Four estimates tested against bounds for the Bose–Hubbard model on a square

The bonds ⟨ij⟩ are 1–2, 1–4, 2–3, 3–4. N bosons have H = −Σ t(bᵢ†bⱼ + bⱼ†bᵢ) + Σ U nᵢ(nᵢ − 1)/2. On which side of the lowest eigenvalue E₀ do the usual estimates from three moments of a state φ fall?
  (a) N = 5; t = 1; U = 1; φ is built from a configuration of lowest energy
  (b) N = 5; t = 1; U = 3; φ is spread over all configurations

Bounds are rounded outwards (lower ones down, upper ones up), while estimates and Ritz values are rounded to the nearest. Percentages come from the rounded numbers as printed.

(a) Use the symmetric wavefunction ψ of the N positions, labelled by the sites' occupations. A hop from a site with n bosons then carries a factor n. No off-diagonal element is positive, so by Perron–Frobenius some ground state is nonnegative and has every symmetry. Up to the site permutations (1 2 3 4) and (1 3), the amplitudes (with their weights) are ψ₁ on 5000 (4), ψ₂ on 4100 (40), ψ₃ on 4010 (20), ψ₄ on 3200 (80), ψ₅ on 3110 (160), ψ₆ on 3101 (80), ψ₇ on 3020 (40), ψ₈ on 2210 (240), ψ₉ on 2120 (120), ψ₁₀ on 2111 (240). The weight w counts the configurations that share an amplitude, times N!/Π nᵢ!. H is symmetric for the squared norm Σ wψ², and ⟨H⟩ = Σ wψ(Hψ)/Σ wψ². On the amplitudes, H acts as
  (Hψ)₁ = 10ψ₁ − 10ψ₂
  (Hψ)₂ = −ψ₁ + 6ψ₂ − ψ₃ − 4ψ₄ − 4ψ₆
  (Hψ)₃ = −2ψ₂ + 6ψ₃ − 8ψ₅
  (Hψ)₄ = −2ψ₂ + ψ₄ − 2ψ₅ − 3ψ₈
  (Hψ)₅ = −ψ₃ − ψ₄ + 3ψ₅ − ψ₆ − ψ₇ − 3ψ₈ − 3ψ₁₀
  (Hψ)₆ = −2ψ₂ − 2ψ₅ + 3ψ₆ − 6ψ₈
  (Hψ)₇ = −4ψ₅ + 4ψ₇ − 6ψ₉
  (Hψ)₈ = −ψ₄ − 2ψ₅ − 2ψ₆ + ψ₈ − 2ψ₉ − 2ψ₁₀
  (Hψ)₉ = −2ψ₇ − 4ψ₈ + 2ψ₉ − 4ψ₁₀
  (Hψ)₁₀ = −2ψ₅ − 2ψ₈ − 2ψ₉ − 3ψ₁₀

φ = (0, 0, 0, 0, 0, 0, 0, 0, 0, 1) has Hφ = (0, 0, 0, 0, −3, 0, 0, −2, −4, −3) and H²φ = (0, 0, 24, 12, 6, 18, 36, 18, 12, 27). Its means of H, H² and H³ are −720/240, 6480/240, −36720/240, so its energy is η = −3, with variance σ² = 18 and third central moment κ = 36. In the span of φ and Hφ, the Ritz values are η + y ± √(y² + σ²) with y = κ/(2σ²), here −2 ± √(1 + 18) ≈ −6.359, 2.359, and φ's squared overlap with the lower state is p = [1 + y/√(y² + σ²)]/2 ≈ 0.615.

For any positive ψ, the lowest level is a weighted average of the entry-by-entry ratios Hψ/ψ, as the overlap of ψ with that nonnegative ground state shows. So the least ratio is a lower bound (Barta), while ⟨H⟩ is an upper bound. ψ = (12, 20, 24, 27, 36, 33, 35, 40, 44, 50) gives Hψ = (−80, −156, −184, −205, −281, −253, −268, −313, −342, −390), with ratios of about −6.67, −7.8, −7.67, −7.59, −7.81, −7.67, −7.66, −7.825, −7.77, −7.8. The least gives E₀ ≥ −7.825, and ⟨H⟩ = (−3840 − 124800 − 88320 − 442800 − 1618560 − 667920 − 375200 − 3004800 − 1805760 − 4680000)/(576 + 16000 + 11520 + 58320 + 207360 + 87120 + 49000 + 384000 + 232320 + 600000) ≤ −7.7826.

Hence −7.825 ≤ E₀ ≤ −7.7826, a gap of 0.48% of the trial energy's depth below the best unsymmetrized configuration (at 1). Numerically (uncertified) E₀ ≈ −7.7830, so the lower bound has over 99% of the slack.

Set against that enclosure, the estimates from φ (with the Ritz values and p unrounded) are
  Weinstein, η − σ: −7.243, above E₀
  Temple, η − σ²/(β − η) with the upper Ritz value for β: −6.359, above E₀
  Davidson, which multiplies the lower Ritz value's gain on η by 2 − p: −7.653, above E₀
  connected moments, η − σ⁴/κ: −12.000, below E₀
Temple's formula has returned the lower Ritz value, an upper bound: it needs a β that is at most the second level. Weinstein's interval η ± σ always holds some level, but here not the lowest.

(b) Now
  (Hψ)₁ = 30ψ₁ − 10ψ₂
  (Hψ)₂ = −ψ₁ + 18ψ₂ − ψ₃ − 4ψ₄ − 4ψ₆
  (Hψ)₃ = −2ψ₂ + 18ψ₃ − 8ψ₅
  (Hψ)₄ = −2ψ₂ + 9ψ₄ − 2ψ₅ − 3ψ₈
  (Hψ)₅ = −ψ₃ − ψ₄ + 9ψ₅ − ψ₆ − ψ₇ − 3ψ₈ − 3ψ₁₀
  (Hψ)₆ = −2ψ₂ − 2ψ₅ + 9ψ₆ − 6ψ₈
  (Hψ)₇ = −4ψ₅ + 12ψ₇ − 6ψ₉
  (Hψ)₈ = −ψ₄ − 2ψ₅ − 2ψ₆ + 5ψ₈ − 2ψ₉ − 2ψ₁₀
  (Hψ)₉ = −2ψ₇ − 4ψ₈ + 6ψ₉ − 4ψ₁₀
  (Hψ)₁₀ = −2ψ₅ − 2ψ₈ − 2ψ₉ − ψ₁₀

φ = (1, 1, 1, 1, 1, 1, 1, 1, 1, 1) has Hφ = (20, 8, 8, 2, −1, −1, 2, −4, −4, −7) and H²φ = (520, 112, 136, 16, 13, 1, 52, 4, 16, 25). Its means of H, H² and H³ are −2560/1024, 23680/1024, 50240/1024, so η = −5/2, with σ² = 135/8 and κ = 765/4. The Ritz values are 19/6 ± √(289/9 + 135/8) ≈ −3.832, 10.166, and p ≈ 0.905.

ψ = (2, 6, 9, 11, 22, 17, 19, 28, 35, 51) gives Hψ = (0, −15, −26, −41, −95, −71, −70, −121, −144, −221), with ratios of about 0, −2.5, −2.89, −3.73, −4.32, −4.18, −3.68, −4.32, −4.11, −4.33. The least gives E₀ ≥ −13/3 ≥ −4.3334, and ⟨H⟩ = (−3600 − 4680 − 36080 − 334400 − 96560 − 53200 − 813120 − 604800 − 2705040)/(16 + 1440 + 1620 + 9680 + 77440 + 23120 + 14440 + 188160 + 147000 + 624240) ≤ −4.2785.

Hence −4.3334 ≤ E₀ ≤ −4.2785, a gap of 0.75% of the trial energy's depth below the best unsymmetrized configuration (at 3). Numerically E₀ ≈ −4.2803, so the lower bound has 97% of the slack.

Set against that enclosure, the estimates from φ (with the Ritz values and p unrounded) are
  Weinstein: −6.608, below E₀
  Temple: −3.832, above E₀
  Davidson: −3.959, above E₀
  connected moments: −3.989, above E₀